Ising model on the AlB₂-type lattice, with J₁, J₂, J₃, J₄ and h

The infinite AlB₂-type lattice consists of the integer points (x, y, z) with z even and x − y divisible by 3 (type A), or z odd and x − y not divisible by 3 (type B), with metric R² = 2x² + 2xy + 2y² + z². Each site has a spin σ = ±1, and H = Σ J σᵢσⱼ − Σ h σᵢ, counting each pair once, with couplings labelled by symmetry class.

class | R² | example | pairs per site
1 | 2 | (1,0,1) to (0,1,1), B–B | 1
2 | 3 | (0,0,0) to (1,0,1), A–B | 4
3 | 4 | (1,0,−1) to (1,0,1), B–B | 2/3
4 | 6 | (0,1,−1) to (1,0,1), B–B, Δz = ±2 | 2

Bound the ground-state energy per site, E₀, for (J₁, J₂, J₃, J₄, h) = (3, 1, 1, 1, 1), (6, −4, 4, 2, 11), (−5, 1, 1, 1, 1) and (−5, −2, 1, −1, 1).

With spatial averages M = ⟨σ⟩ and C = ⟨σᵢσⱼ⟩, the energy per site is E = J₁C₁ + 4J₂C₂ + (2/3)J₃C₃ + 2J₄C₄ − (1/3)hM_A − (2/3)hM_B. An inequality that holds in every state of a small cluster can be averaged over all the cluster's symmetry images. That makes it a linear constraint on these moments in any configuration, periodic or not. Below, a, b, c, … are the values on a cluster's sites, in order, and brackets give the classes of their pairs. Each step adds a constraint that the last optimum violates, and minimizes E again. The steps were picked from a wider search, with the final certificate known.

For (3, 1, 1, 1, 1), E = −(1/3)M_A − (2/3)M_B + 3C₁ + 4C₂ + (2/3)C₃ + 2C₄. Term by term, E ≥ −32/3 at the moments (M_A, M_B, C₁, C₂, C₃, C₄) = (1, 1, −1, −1, −1, −1).
On the pair a (0,1,−1), b (1,0,1) [types BB; in class 4], L₁ = ⟨(1−a)(1−b)⟩ = 1 − 2M_B + C₄ ≥ 0. It was −2 at the last optimum; now linear programming gives E ≥ −10 at (1, 0, −1, −1, −1, −1).
On (0,0,0), (1,0,1) [types AB; in class 2], L₂ = ⟨(1−a)(1−b)⟩ = 1 − M_A − M_B + C₂ ≥ 0. It was −1; now E ≥ −29/3 at (0, 0, −1, −1, −1, −1).
On the triangle a (0,0,0), b (1,0,1), c (0,1,1) [types ABB; bc in class 1; ab, ac in 2], ⟨(a+b+c)²⟩ = 3 + 2C₁ + 4C₂ ≥ 1, as the sum is odd, so L₃ = 1 + C₁ + 2C₂ ≥ 0. It was −2; now E ≥ −6 at (1, 0, −1, 0, −1, −1).
On (1,0,−1), (1,0,1), (0,1,1) [types BBB; bc in 1; ab in 3; ac in 4], (a+b+c)² ≥ 1 gives L₄ = 1 + C₁ + C₃ + C₄ ≥ 0. It was −2; now E ≥ −14/3 at (1, 0, −1, 0, 1, −1).
The certificate is E + 14/3 = (1/3)L₁ + 2L₃ + (2/3)L₄ + (1/3)(1 − M_A) + (1/3)(1 + C₁) + (1 + C₄), in which no term is negative. From above, a search of periodic cells suggests σ = −1 only where x − y ≡ 1 mod 3 (3-site cell). Per cell 3 of 3, 6 of 12, 0 of 2 and 6 of 6 pairs are antiparallel, which matches the optimum, so E₀ = −14/3.
Relative to the ordering energy (a uniformly random configuration’s energy minus this one’s), 14/3, the gap went 129%, 114%, 107%, 29%, 0, and dropping one constraint reopens it to 7.1% (L₁), 79% (L₃) or 29% (L₄). For general couplings the multipliers are h/3 on L₁, 2J₂ on L₃, 2J₃/3 on L₄, h/3 on (1 − M_A), (3J₁ − 6J₂ − 2J₃)/3 on (1 + C₁) and (6J₄ − 2J₃ − h)/3 on (1 + C₄). Varying h alone, the proof holds for 0 ≤ h ≤ 4.

For (6, −4, 4, 2, 11), E = −(11/3)M_A − (22/3)M_B + 6C₁ − 16C₂ + (8/3)C₃ + 4C₄. With L₁ to L₄, E ≥ −95/3 at (1, 1, −1, 1, −1, 1).
On (1,0,−1), (1,0,1) [types BB; in class 3], L₅ = ⟨(1−a)(1−b)⟩ = 1 − 2M_B + C₃ ≥ 0. It was −2; now E ≥ −88/3 at (1, 1/2, −1, 1, 0, 0).
On the sites of L₂, L₆ = ⟨(1−a)(1+b)⟩ = 1 − M_A + M_B − C₂ ≥ 0. It was −1/2; now E ≥ −55/2 at (1/2, 1/2, −1, 1, 0, 0).
On the sites of L₃, (b+c−a)² ≥ 1 gives L₇ = 1 + C₁ − 2C₂ ≥ 0. It was −2; now E ≥ −50/3 at (0, 0, 1, 1, −1, −1).
On (1,0,−1), (0,0,0), (1,0,1) [types BAB; ab, bc in 2; ac in 3], (a−b+c)² ≥ 1 gives L₈ = 1 − 2C₂ + C₃ ≥ 0. It was −2; now E ≥ −47/3 at (1, 1/3, −1/3, 1/3, −1/3, −1/3).
On the rectangle a (1,0,−1), b (0,1,−1), c (1,0,1), d (0,1,1) [types BBBB; ab, cd in 1; ac, bd in 3; ad, bc in 4], ⟨(a+b+c+d−1)²⟩ = 5 − 8M_B + 4C₁ + 4C₃ + 4C₄ ≥ 1, so L₉ = 1 − 2M_B + C₁ + C₃ + C₄ ≥ 0. It was −2/3; now E ≥ −46/3 at (1, 1/2, 0, 1/2, 0, 0).
The certificate is E + 46/3 = (7/2)L₁ + (2/3)L₆ + (11/2)L₇ + (13/6)L₈ + (1/2)L₉ + 3(1 − M_A). Take σ = −1 only where 4x − 4y + 3z ≡ 5 mod 12 (6-site cell). Per cell 3 of 6, 6 of 24, 2 of 4 and 6 of 12 pairs are antiparallel, which matches the optimum, so E₀ = −46/3.
Relative to the ordering energy, 46/3, the gap went 107%, 91%, 79%, 8.7%, 2.2%, 0, and dropping one constraint reopens it to 46% (L₁), 2.2% (L₆), 72% (L₇), 8.7% (L₈) or 2.2% (L₉). The simpler choice of σ = +1 everywhere has moments (1, 1, 1, 1, 1, 1), so the certificate's nonzero term is L₉ = 2, and it lies (1/2)·2 = 1 above the lower bound.

For (−5, 1, 1, 1, 1), E = −(1/3)M_A − (2/3)M_B − 5C₁ + 4C₂ + (2/3)C₃ + 2C₄. With L₁ to L₉, E ≥ −35/3 at (0, 0, 1, −1, −1, −1).
On (0,1,−1), (0,0,0), (1,0,1) [types BAB; ab, bc in 2; ac in 4], (a+b+c)² ≥ 1 gives L₁₀ = 1 + 2C₂ + C₄ ≥ 0. It was −2; now E ≥ −8 at (1, 0, 1, 0, −1, −1).
The certificate is E + 8 = (1/6)L₁ + (1/3)L₂ + (11/6)L₁₀ + 5(1 − C₁) + (2/3)(1 + C₃). Take σ = −1 only where z ≡ 1 mod 4 (6-site cell). Per cell 0 of 6, 12 of 24, 4 of 4 and 12 of 12 pairs are antiparallel, which matches the optimum, so E₀ = −8.
Relative to the ordering energy, 8, the gap went 46%, 0, and dropping one constraint reopens it to 46% (L₁₀). Dropping just L₁ or L₂ costs nothing. For general couplings the multipliers are (6J₄ + h − 6J₂)/6 on L₁, (6J₂ − 6J₄ + h)/3 on L₂, (6J₂ + 6J₄ − h)/6 on L₁₀, 2J₄ − 2J₂ on (1 − M_A), −J₁ on (1 − C₁) and 2J₃/3 on (1 + C₃). Varying h alone, the proof holds for 0 ≤ h ≤ 12.

For (−5, −2, 1, −1, 1), E = −(1/3)M_A − (2/3)M_B − 5C₁ − 8C₂ + (2/3)C₃ − 2C₄. With L₁ to L₁₀, E ≥ −46/3 at (1, 1, 1, 1, 1, 1).
The certificate is E + 46/3 = (1/3)L₅ + (1/3)L₈ + (1/3)(1 − M_A) + 5(1 − C₁) + (22/3)(1 − C₂) + 2(1 − C₄). Take σ = +1 everywhere. Per cell 0 of 3, 0 of 12, 0 of 2 and 0 of 6 pairs are antiparallel, which matches the optimum, so E₀ = −46/3.
Relative to the ordering energy, 46/3, dropping one constraint reopens the gap to 2.2% (L₈). Dropping just L₅ costs nothing. As M_B = 1 − (1/2)L₅ + (1/2)L₈ − (1 − C₂), and M_B ≤ 1 always, any configuration within ε of E₀ has 1 − (3/2)ε ≤ M_B ≤ 1.

The searches whose results were kept took 0.6 s.